Weighted clusters for the spin-1/2 Heisenberg model on the checkerboard lattice, J = (0.5, 1)

Spins 1/2 sit on the infinite checkerboard lattice (a square lattice with both diagonals in every other square). Its 2D cell has two sites (A1, A2), and A2(1,0) is A2 shifted by (1,0) cells. Each cell's six bonds form two symmetry classes:
class 1, J₁ = 0.5: A1–A2, A1–A2(1,0), A1–A2(0,1), A1–A2(1,1) (making a connected net)
class 2, J₂ = 1: A1–A1(0,1), A2–A2(1,0) (making chains)
H = Σ J Sᵢ·Sⱼ counts each bond once, with ħ = 1. Bound the ground-state energy per site, e.

Bounds are rounded outwards (lower ones down, upper ones up). Gaps and percentages come from the printed numbers.

Let c₁, c₂ be the means of ⟨S·S⟩ over each class. Then e = c₁ + c₂. Adding angular momenta shows 2c₂ ≥ −1 on a two-arm star (A1, A1(0,1), A1(0,−1)) and 2c₁ + c₂ ≥ −3/4 on a triangle (A1, A2, A1(0,−1)). Multiplying by 0.25 and 0.5 and summing gives e ≥ −0.6250.

Any state bounds e from above. These repeat a unit along the given cell vectors, perhaps with commuting or disjoint gates on top, so that interval arithmetic can evaluate them on the infinite lattice.
optimized unit | repeated by | e ≤
four unentangled spins | (1,1) (1,−1) | −0.25 + 10⁻⁶
four spins with 12 commuting gates exp(−iθSᶻSᶻ), one a bond, in local axes | (1,1) (1,−1) | −0.4093
one 16-site cluster | (3,−2) (1,2) | −0.4071
one 16-site cluster joined by four 4-site gates | (2,2) (2,−2) | −0.4331

For Anderson's cluster bound, spread one cell's total couplings, 2 for c₁ and 2 for c₂, over the matching terms in a cluster, to make an operator W. Averaged over its symmetry copies, ⟨W⟩ = 2e in the ground state, so e ≥ λ/2 for its lowest eigenvalue λ. The weights can be tuned, and other terms added with weights that cancel over equivalent places, since neither changes that average. These are six of 50 clusters tried with tuned weights, each the best trade-off of bound and simplicity in its size range, except V, picked as a weaker contrast:
I, a tetrahedron with one of its twelve neighbours: A1, A2, A1(0,−1), A2(1,0), A2(−1,0)
II, a triangle with four of its ten neighbours and one further site: A1, A2, A1(0,−1), A2(1,0), A2(−1,0), A2(2,0), A1(−1,0), A1(−1,−1)
III, A1 with its six neighbours and four further sites: A1, A1(0,1), A1(0,−1), A1(0,2), A1(0,−2), A1(0,3), A1(0,−3), A2, A2(1,0), A2(0,1), A2(1,1)
IV, a class-2 bond with its eight neighbours and two further sites: A1, A1(0,1), A2(0,1), A2(1,1), A1(0,−1), A1(0,2), A1(0,−2), A1(0,3), A2, A2(1,0), A2(0,2), A2(1,2)
V, a class-1 square with its eight neighbours: A1, A2, A1(−1,0), A2(0,1), A1(0,1), A1(0,−1), A2(1,0), A2(−1,0), A1(−1,1), A1(−1,−1), A2(1,1), A2(−1,1)
VI, a class-2 bond with its eight neighbours and six further sites: A1, A1(0,1), A2(0,1), A2(1,1), A1(0,−1), A1(0,2), A1(0,−2), A1(0,3), A2, A2(1,0), A2(0,2), A2(1,2), A2(0,−1), A2(1,−1), A2(0,3), A2(1,3)

The table has certified lower bounds on e, with the number of free weights in brackets. The gap is from a row's best bound to the best trial state's energy, relative to that energy's magnitude, 0.4331.
cluster | sites | bonds by class | equal weights | tuned weights | added pair terms | added four-site terms | gap | seconds
I | 5 | 4+3 | −0.5834 | −0.5195 (3) | none free | none free | 20% | <0.1
II | 8 | 8+5 | −0.6233 | −0.5070 (7) | −0.5067 (10) | −0.5067 (44) | 17% | 0.3
III | 11 | 8+8 | −0.5421 | −0.4783 (4) | −0.4729 (10) | −0.4689 (70) | 8.3% | 3
IV | 12 | 12+8 | −0.5930 | −0.4772 (6) | −0.4766 (11) | −0.4761 (106) | 9.9% | 5
V | 12 | 16+8 | −0.5237 | −0.5070 (2) | −0.5067 (4) | −0.5065 (28) | 17% | 0.7
VI | 16 | 20+10 | −0.6244 | −0.4756 (9) | −0.4754 (21) | not run | 9.8% | 28
On III, tuned weights close 59% of the gap from −0.5421, added pair terms 5.0% and added four-site terms 3.7%. The 11 sites of III beat the 12 of V by 0.0376.

Number the sites of IV from 1 to 12. Each row's terms share its weight evenly.
for | terms | equal weight | mean in a ground state of that W | tuned weight
c₁ | 1–3, 1–4, 2–3, 2–4 | 2/3 | 0.000 | 0.8308
c₁ | 1–9, 1–10, 2–11, 2–12 | 2/3 | 0.000 | 0.6652
c₁ | 5–9, 5–10, 6–11, 6–12 | 2/3 | 0.000 | 0.504
c₂ | 1–2 | 0.25 | −0.608 | 0.6705
c₂ | 1–5, 2–6 | 0.5 | −0.276 | 0.9647
c₂ | 3–4 | 0.25 | −0.750 | 0.0254
c₂ | 5–7, 6–8 | 0.5 | −0.667 | 0.2949
c₂ | 9–10, 11–12 | 0.5 | −0.750 | 0.0445
Equal weights let c₂ be −0.750 on 9–10 but −0.276 on the equivalent 1–5. Tuning gives these two terms the weights 0.022 and 0.48, and both means become −0.449 in a mixture of the tuned W's lowest states. For total Sᶻ = 0, 1, 2, 3, 4, W's lowest levels are −0.9543, −0.9543, −0.9531, −0.9490, −0.8587, and no other sector goes below the least of them. With these rounded weights, interval Cholesky factorization proves W ≥ −0.9543, so e ≥ −0.4772.

That optimum still tells apart operators that the lattice makes equivalent. Added terms equalize the set below, the best of up to four tried, using one of the five further free weights.
added terms | mean beforehand | weight
S·S on 1–8, 2–7 | −0.188 | 0.041
S·S on 5–6 | −0.232 | −0.041
The eight earlier weights are now 0.908, 0.631, 0.461, 0.724, 0.969, 0.031, 0.24, 0.036. With this rounding, W ≥ −0.9535, so e ≥ −0.4768, a gain of 0.0004. The table's −0.4766 comes from a separate certificate, with all eleven free weights tuned to seven decimals.

The best lower bound is the table's entry for III with added four-site terms, whose certificate isn't printed. So −0.4689 ≤ e ≤ −0.4331, which is 0.1831 to 0.2189 below the unentangled state's −0.25. Diagonalizing 20 sites with periods (3,−1) (1,3) gives an uncertified −0.4591.
uncertified mean | optimum of cluster III | best trial state | difference × coefficient in e
c₁ | −0.0340 | −0.0127 | 0.0213
c₂ | −0.4350 | −0.4204 | 0.0146
The last column adds up to 0.0359, which differs from cluster III's gap of 0.0358 as its optimum's means are only approximate.

Retuning cluster IV, without added terms, at other values of J₁ gives these bounds, beside its uncertified means:
J₁ | e ≥ | c₁ | c₂
−0.1 | −0.4675 | 0.003 | −0.47
0.1 | −0.4675 | −0.003 | −0.47
0.3 | −0.4702 | −0.01 | −0.46
0.7 | −0.4970 | −0.07 | −0.40
0.9 | −0.5325 | −0.12 | −0.32
1.3 | −0.7386 | −0.33 | 0.12
Used as a trial state at another J₁, the original ground state has energy e + (2c₁)(J₁ − 0.5), which can't be below that row's bound. Since e ≤ −0.4331, J₁ = 0.9 gives c₁ ≥ (−0.5325 + 0.4331)/0.8 ≥ −0.125 and J₁ = −0.1 gives c₁ ≤ (−0.4675 + 0.4331)/(−1.2) ≤ 0.029.